Fermions at fillings 3/8, 3/7 and 3/5 of the lowest Landau level, with V₁ = 1, V₅ = 0.3 and V₇ = 0.1

Spin-polarized fermions on the infinite plane are confined to the lowest Landau level, with ν particles per flux quantum. A pair with relative angular momentum m costs Vₘ, with V₁ = 1, V₅ = 0.3 and V₇ = 0.1, and all others zero. We bound e, the least energy per particle, in this projected model.

Bounds are rounded outwards: lower ones down, and upper ones (the trial states' energies) up. Gaps and percentages come from the printed numbers.

The guiding centres Rⱼ have a structure factor s = ⟨|Σⱼ exp(ik·Rⱼ)|²⟩/N ≥ 0, averaged over angles and without the mean density's peak. Write x = k² and [f] = ∫s f exp(−x/2) dx. A particle has on average aₘ = 2ν − 2(−1)ᵐ + [Lₘ] ≥ 0 partners of relative angular momentum m, with Laguerre's Lₘ(x). The statistics make aₘ = 0 for even m. Pairs of holes can't be negative in number either, so aₘ ≥ 8 − 4/ν for odd m. With U = L₁ + 0.3L₅ + 0.1L₇ = 7/5 − (16/5)x + (51/20)x² − (13/12)x³ + (5/24)x⁴ − (1/50)x⁵ + (7/7200)x⁶ − (1/50400)x⁷, e = ½ΣVₘaₘ = 1.4ν + 1.4 + [U]/2. Since s ≥ 0, any W ≤ U has [W] ≤ [U]. A certificate is a W whose moment the constraints bound from below. Interval arithmetic proves each inequality for all x > 0.

Those are the pair constraints. For three-fermion operators O, ⟨O†O + OO†⟩ ≥ 0 gives matrix conditions on the same unknowns. T2 is for a pair with odd m and a hole with angular momentum j about it, up to some m + j. Its diagonal is aₘ/4 + [ψ] ≥ 1, where ψ = 2(i!/(i + l)!) xˡ Lᵢ⁽ˡ⁾(x)² exp(−x/2), i = min(m, j) and l = |m − j|. T1 is for three particles, up to some total angular momentum, and starts with 3a₁ + a₃ ≥ 16 − 16/(3ν).

ν = 3/8. No short certificate was found that gains much.

ν = 3/7. Use T2 for m = 1 and j = 5, with ψ = (1/60)x⁴(5 − x)² exp(−x/2). The optimum with pair constraints alone violates it, with a₁/4 + [ψ] = 0.562.
W = −1.03L₀ + 0.6625L₁ − 0.56L₂ − 0.3L₄ − 0.13L₆ + 0.1L₇ + 0.61ψ = −1.2575 + 1.7375x − 2.21x²/2 + 0.3x³/6 + 1.25x⁴/24 − 1.32x⁵/120 + 0.57x⁶/720 − 0.1x⁷/5040 + 0.61ψ ≤ U

x | 0.5 | 1 | 2.6 | 5.3 | 7 | 10 | 18.3
U | 0.314 | −0.144 | −1.294 | −5.250 | −5.524 | −1.790 | −647
W | −0.646 | −0.434 | −1.300 | −5.283 | −6.168 | −13.17 | −650

So [W] = −4.955 + 2.515ν + 0.51a₁ + 0.1a₇ + 0.61(a₁/4 + [ψ] − 1), and e ≥ 2 − 1357/700 = 43/700.

ν = 3/5. Take W = U.

So [W] = −196/75 + (a₁ − 4/3) + 0.3(a₅ − 4/3) + 0.1(a₇ − 4/3), and e ≥ 2.24 − 98/75 = 14/15.

Upper bounds come from Hartree–Fock states. Uniform occupation gives 2νΣVₘ, and each density wave adds its direct energy less its exchange. Laughlin's 1/p state has aₘ = 0 for m < p, so its energy is at most the largest that the constraints then allow. Each crystal starts as named and is iterated towards self-consistency, which changes its pattern where marked. Seven crystals that converged poorly are left out.

State | ν = 3/8 | ν = 3/7 | ν = 3/5
uniform occupation | 1.050 | 1.200 | 1.680
stripes | 0.616 (period 3.1) | 0.782 (period 3.2) | 1.395 (period 3.2)
triangular Wigner crystal | 0.617 | 0.745 | 1.382 (of holes)
domains of Laughlin's 1/3 and 2/3 | 0.793 | 1.044 | 1.546
triangular crystal of 2-particle bubbles | – | 0.990 | –
triangular crystal of 3-particle bubbles | – | 0.705 (relaxed to another pattern) | –

Optimized lower bounds follow, first from the pair constraints up to a given m, and last with one group of them left out.

Constraints | ν = 3/8 | ν = 3/7 | ν = 3/5 | Time
m ≤ 7 | 0 | 0 | 0.933 | 0.03 s
m ≤ 11 | 0 | 0 | 0.933 | 0.05 s
m ≤ 15 | 0 | 0 | 0.933 | 0.07 s
m ≤ 19 | 0 | 0 | 0.933 | 0.07 s
pairs and T1 to 15 | 0 | 0.169 | 0.969 | 0.5 s
pairs and T2 to 4 | 0 | 0 | 0.933 | 0.09 s
pairs and T2 to 10 | 0.089 | 0.307 | 1.055 | 0.9 s
pairs and T1 to 15 and T2 to 16 | 0.140 | 0.364 | 1.095 | 2.6 s
m ≤ 19 without aₘ ≥ 0 | −0.435 | −0.158 | 0.933 | –
m ≤ 19 without hole pairs | – | – | 0.737 | –

With gaps relative to the best trial energy:
At ν = 3/8, 0.140 ≤ e ≤ 0.616 (77%); T1 and T2 close 23% of the gap that pairs leave.
At ν = 3/7, 0.364 ≤ e ≤ 0.705 (48%); T1 and T2 close 52% of the gap that pairs leave.
At ν = 3/5, 1.095 ≤ e ≤ 1.382 (21%); T1 and T2 close 36% of the gap that pairs leave.

The first amplitudes at the relaxations' optima are uncertified. They're left out for ν = 3/8 and ν = 3/7.

m | 1 | 3 | 5 | 7
ν = 3/5: aₘ with pair constraints | 1.33 | 4.14 | 1.33 | 1.33
with T1 and T2 | 1.42 | 3.44 | 2.05 | 1.62
in the best trial state | 1.72 | 2.68 | 2.74 | 2.19